Boundary terms in a cluster bound for the extended Hubbard model on the lonsdaleite lattice at n = 1

Spin-½ electrons move on an infinite three-dimensional lattice with sites A, B, C and D in each cell. Each cell's bonds, with the far end's cell offset in brackets, are of two types:
  α: A–B, C–D
  β: B–C, C–B(1,0,0), C–B(0,1,0), D–A(0,0,1), D–A(1,0,1), D–A(0,1,1)
Each site has four bonds.

  H = Σ_bonds [−t T_ij + V q_i q_j] + Σ_sites (U/2) q_i²,

with T_ij = Σ_σ (c†_iσ c_jσ + h.c.) and q_i = n_i − 1. Here t = 1, V = 3 and U = 4. There is n = 1 electron per site, and e is the ground-state energy per site.

Take the cluster A000 B000 C000 D000 B010 B100, with sites numbered 1 to 6 in that order. Sites are named by position, so B100 is site B of cell (1,0,0). Which equalities between the means of equivalent operators raise its lower bound on e most, once the weights of H's own terms are optimized?

Bounds are rounded outwards (lower ones down, upper ones up). Gaps and percentages come from the printed numbers.

Averaging a ground state over the lattice's symmetries keeps its energy and gives equivalent terms equal means. All sites are equivalent. So if a cluster operator h has the same total coefficient, for each type of term, as one cell of H, then 4e = ⟨h⟩, which is at least the lowest level λ of h over all sectors of particle number and Sᶻ. Particle–hole symmetry makes a chemical potential unnecessary. A cluster's means refer to the lowest state of h, or to a mixture if there are several. The cluster has the bonds α 12 34, β 23 35 36. Equal weights give
  h = −(T_12 + T_34) − 2(T_23 + T_35 + T_36) + (4/3)(q_1² + q_2² + q_3² + q_4² + q_5² + q_6²) + 3(q_1 q_2 + q_3 q_4) + 6(q_2 q_3 + q_3 q_5 + q_3 q_6),
and e ≥ −4.41099. The largest sector has 400 states. Some of the means that should agree are (uncertified)
  q_1² 0.950, q_2² 0.935, q_3² 0.935, q_4² 0.994, q_5² 0.977;
  T_12 0.628, T_34 0.211;
  T_23 0.350, T_35 0.424;
  q_2 q_3 −0.886, q_3 q_5 −0.932.
The optimized weights round to
  h = −0.087 T_12 − 1.913 T_34 − 1.856 T_23 − 4.144(T_35 + T_36)/2 − 0.014 q_1² + 6.791 q_2² − 12.984 q_3² + 5.48 q_4² + 8.727(q_5² + q_6²)/2 − 0.006 q_1 q_2 + 6.006 q_3 q_4 + 8.414 q_2 q_3 + 9.586(q_3 q_5 + q_3 q_6)/2.
With 0, 1, 2, … electrons the lowest levels are about 32.00, 15.74, −17.002, −16.988, −17.001, −17.002, −17.001, −17.002, −17.001, −16.988, −17.002, 15.74, 32.00. The proved minimum gives e ≥ −17.00222/4 ≥ −4.25056. A separate certificate, not shown, has less rounded coefficients, and its own minimum over all particle numbers gives −4.25031.

Upper bounds come from trial states. Uncorrelated sites, filled at random so as to minimize just the on-site terms, have energy 0. A Hartree–Fock state (densities that differ by up to 1.95 on equivalent sites) gives e ≤ −4.23154. Separate rods holding 3/4 of the bonds, in matrix-product states of bond dimension 20, give e ≤ −4.14106. A gap is the distance from a lower bound to −4.23154, relative to the energy 4.23154 gained over the uncorrelated sites.

If operators F and G are equivalent in the lattice, a multiple of F − G may be added to h, and the best one forces ⟨F⟩ = ⟨G⟩. Below, operators are averaged over the permutations generated by (5 6). We write P_ij = c†_i↑ c†_i↓ c_j↓ c_j↑ + h.c., Y_ij = Σ_σ (c†_iσ c_jσ + h.c.)(n_i,−σ − n_j,−σ)² and R_kij = c†_k↑ c†_k↓ (c_i↓ c_j↑ + c_j↓ c_i↑) + h.c. For the five types of operator whose means disagree most, among simple ones on up to three orbitals, imposing just the most violated relation gives
  R_324 − R_213, with mean 0.038: e ≥ −4.24961;
  q_4 q_5 − q_1 q_3, with mean 0.033: e ≥ −4.23989;
  q_4² q_5² − q_1² q_3², with mean 0.017: e ≥ −4.24269;
  P_34 − P_12, with mean 0.014: e ≥ −4.25015;
  q_1² q_2² − q_3² q_4², with mean 0.013: e ≥ −4.24926.
Each step below makes such trials and keeps the best, reoptimizing all coefficients. An arrow is a translation, and ~ another symmetry.
step | F | G | their sites | ⟨F⟩, ⟨G⟩ before | both after | lower bound | its rise as a share of the starting gap
1 | q_4 q_5 | q_1 q_3 | D000 B010 ~ A000 C000 | 0.952, 0.919 | 0.941 | −4.23989 | 56%
2 | q_3² T_14 | q_2² T_14 | C000 A000 D000 ~ B000 A000 D000 | −0.378, −0.388 | −0.086 | −4.23976 | 0.7%
3 | R_324 | R_213 | C000 B000 D000 ~ B000 A000 C000 | 0.028, 0.016 | 0.022 | −4.23967 | 0.5%
4 | P_34 | P_12 | C000 D000 ~ A000 B000 | 0.012, 0.003 | 0.009 | −4.23960 | 0.4%
5 | q_4 T_25 | q_4 T_56 | D000 B000 B010 ~ D000 B010 B100 | 0.006, −0.009 | 0.002 | −4.23955 | 0.3%
6 | Y_12 | Y_34 | A000 B000 ~ C000 D000 | 0.238, 0.234 | 0.235 | −4.23927 | 1.5%
7 | R_413 | R_124 | D000 A000 C000 ~ A000 B000 D000 | −0.010, −0.015 | −0.010 | −4.23927 | 0%

Optimizing the weights of H's terms imposes 8 relations and gives −4.25031. Whole families, with S_i the spin at i, X_ij = Σ_σ (c†_iσ c_jσ + h.c.)(n_i,−σ − ½) and S_ij = ½ c†_i σ c_j + h.c. (σ being the Pauli matrices), add to that:
family | more relations | lower bound | share of that gap closed
+ q_i q_j | 3 | −4.23984 | 56%
+ q_i² q_j² | 5 | −4.24191 | 45%
+ q_k² T_ij | 8 | −4.24830 | 11%
+ q_k T_ij | 8 | −4.24830 | 11%
+ q_k² S_i·S_j | 16 | −4.24862 | 9.0%
+ S_i·S_j | 5 | −4.24930 | 5.4%
+ R_kij | 8 | −4.24933 | 5.2%
+ S_k·S_ij | 8 | −4.24965 | 3.5%
+ X_ij | 6 | −4.24971 | 3.2%
+ P_ij | 5 | −4.25005 | 1.4%
+ Y_ij | 2 | −4.25015 | 0.9%
+ the families on up to two orbitals together | 26 | −4.23780 | 67%
+ the families on up to three orbitals together | 74 | −4.23765 | 67%
The first eight families' largest mismatches at the optimized weights are q_4 q_5 0.952 against q_1 q_3 0.919; q_4² q_5² 0.953 against q_1² q_3² 0.936; q_3² T_12 0.244 against q_2² T_34 0.235; q_3 T_56 −0.011 against q_3 T_25 −0.019; q_2² S_3·S_4 −0.005 against q_3² S_1·S_2 −0.011; S_3·S_4 −0.006 against S_1·S_2 −0.012; R_324 0.054 against R_213 0.016; S_1·S_24 0.008 against S_4·S_13 0.003.
The last row took 13 s from a warm start, and the seven chosen relations reach 87% of its gain over their starting point.

The gap 0.00611 of the best bound splits among the terms of H by the difference of their uncertified means:
term | coefficient per site | mean in the bound | in the best trial state | part of the gap
q_i² | 2 | 0.97105 | 0.97330 | 0.0045
T_ij on α bonds | −0.5 | 0.23909 | 0.22992 | 0.0046
q_i q_j on α bonds | 1.5 | −0.94976 | −0.95321 | −0.0052
T_ij on β bonds | −1.5 | 0.24115 | 0.22937 | 0.0177
q_i q_j on β bonds | 4.5 | −0.94974 | −0.95318 | −0.0155

Result: −4.23765 ≤ e ≤ −4.23154, a gap of 0.14%. The lower bound comes from adding the families on up to three orbitals together, by a separate certificate that is not shown.